Bounds on the magnetization curve of the spin-1/2 Heisenberg antiferromagnet on the J₁–J₂–J₃ square lattice, J = (1, 1, 1/2)

Spins 1/2 sit on the infinite J₁–J₂–J₃ square lattice. Its 2D cell has one site (A), and A(1,0) is A shifted by (1,0) cells. Each cell's six bonds form three symmetry classes:
class 1, J₁ = 1: A–A(1,0), A–A(0,1) (first neighbours, making a connected net)
class 2, J₂ = 1: A–A(1,1), A–A(1,−1) (second neighbours, making separate nets)
class 3, J₃ = 1/2: A–A(2,0), A–A(0,2) (third neighbours, making separate nets)
H = Σ J Sᵢ·Sⱼ − h Σ Sᶻᵢ counts each bond once, with ħ = 1. Bound the ground-state energy per site e at every h ≥ 0, and the field h* at which all spins become polarized.

Decimal bounds and ranges are rounded outwards (lower ends down, upper ends up). Gaps and the trial energy's size come from the rounded bounds.

Let c₁, c₂, c₃ be the mean of ⟨S·S⟩ over each class, and m that of ⟨Sᶻ⟩. Then e = 2c₁ + 2c₂ + c₃ − hm. A piece with total spin T has Tᶻ ≤ T, so any rising line under its levels, plotted against T, is an operator inequality in Tᶻ. Averaged over the piece's symmetry copies, it holds for these means in any state. S₁, S₂, … are a piece's spins as listed, and a sum of spins shares its letter with its quantum number.

The bond A–A(1,0) has levels −3/4, 1/4 at T = 0, 1, so c₁ ≥ max[−3/4, 2m − 3/4].
The bond A–A(1,1) likewise gives c₂ ≥ max[−3/4, 2m − 3/4].
The bond A–A(2,0) likewise gives c₃ ≥ max[−3/4, 2m − 3/4].
(a) On the 5-site simplex {A, A(1,0), A(−1,0), A(0,1), A(0,−1)}, T = S₁+…+S₅ gives (the sum of all pairs' products among S₁, S₂, S₃, S₄, S₅) = (1/2)T(T+1) − 15/8. Its lowest level for each T is −3/2, 0, 5/2 at T = 1/2, 3/2, 5/2, and Tᶻ averages to 5m. So
  4c₁ + 4c₂ + 2c₃ ≥ max[−3/2, (15/2)m − 9/4, (25/2)m − 15/4].

Minimizing e under these, with c₁ ≤ 1/4, c₂ ≤ 1/4, c₃ ≤ 1/4 and |m| ≤ 1/2, gives a broken line:
h | optimal c₁, c₂, c₃ | optimal m | e ≥
0 to 15/4 | 1/4, −7/20, −11/20 | 1/10 | −3/4 − (1/10)h
15/4 to 25/4 | 9/40, −3/20, −3/20 | 3/10 | −(3/10)h
above 25/4 | 1/4, 1/4, 1/4 | 1/2 | 5/4 − (1/2)h
As e is concave in h, and its slope is at least −1/2, only the corners need proof, each by a positive combination of the inequalities:
  h = 0: e = (2c₁ + 2c₂ + c₃) ≥ −3/4
  h = 15/4: e = (1/4)(8c₁ + 8c₂ + 4c₃ − 15m) ≥ −9/8
  h = 25/4: e = (1/4)(8c₁ + 8c₂ + 4c₃ − 25m) ≥ −15/8

Trial states give upper bounds. In the cone state the spins have an azimuth advancing by 60° and 180° per cell along the axes, and one polar angle θ. So e ≤ −(5/16) sin²θ + (5/4) cos²θ − (1/2)h cos θ, which is least at cos θ = (4/25)h, up to 1.
State 1 has all spins up: c₁ = 1/4, c₂ = 1/4, c₃ = 1/4 and m = 1/2, so e ≤ 5/4 − (1/2)h.

The pieces are added one at a time below. Gaps are relative to 0.312, the size of the trial energy at h = 0. The last column is what the inequalities allow once e is at most the trial energy, before that is rounded.
h | e ≥ from bonds | with (a) | e ≤ | gap | m over its saturated value
0 | −3.750 | −0.750 | −0.312 (cone) | 140% | ≤ 0.44
1 | −3.750 | −0.850 | −0.352 (cone) | 160% | ≤ 0.57
2 | −3.750 | −0.950 | −0.472 (cone) | 153% | ≤ 0.66
3 | −3.750 | −1.050 | −0.672 (cone) | 121% | ≤ 0.74
4 | −3.750 | −1.200 | −0.952 (cone) | 79% | 0.10 to 0.82
5 | −3.750 | −1.500 | −1.312 (cone) | 60% | 0.30 to 0.90
6 | −3.750 | −1.800 | −1.752 (cone) | 15% | 0.55 to 0.98

Above h = 25/4 the lower bound equals the polarized state's energy, so h* ≤ 25/4 = 6.25. The cone is lower than that state up to h = 25/4. So h* = 25/4 exactly.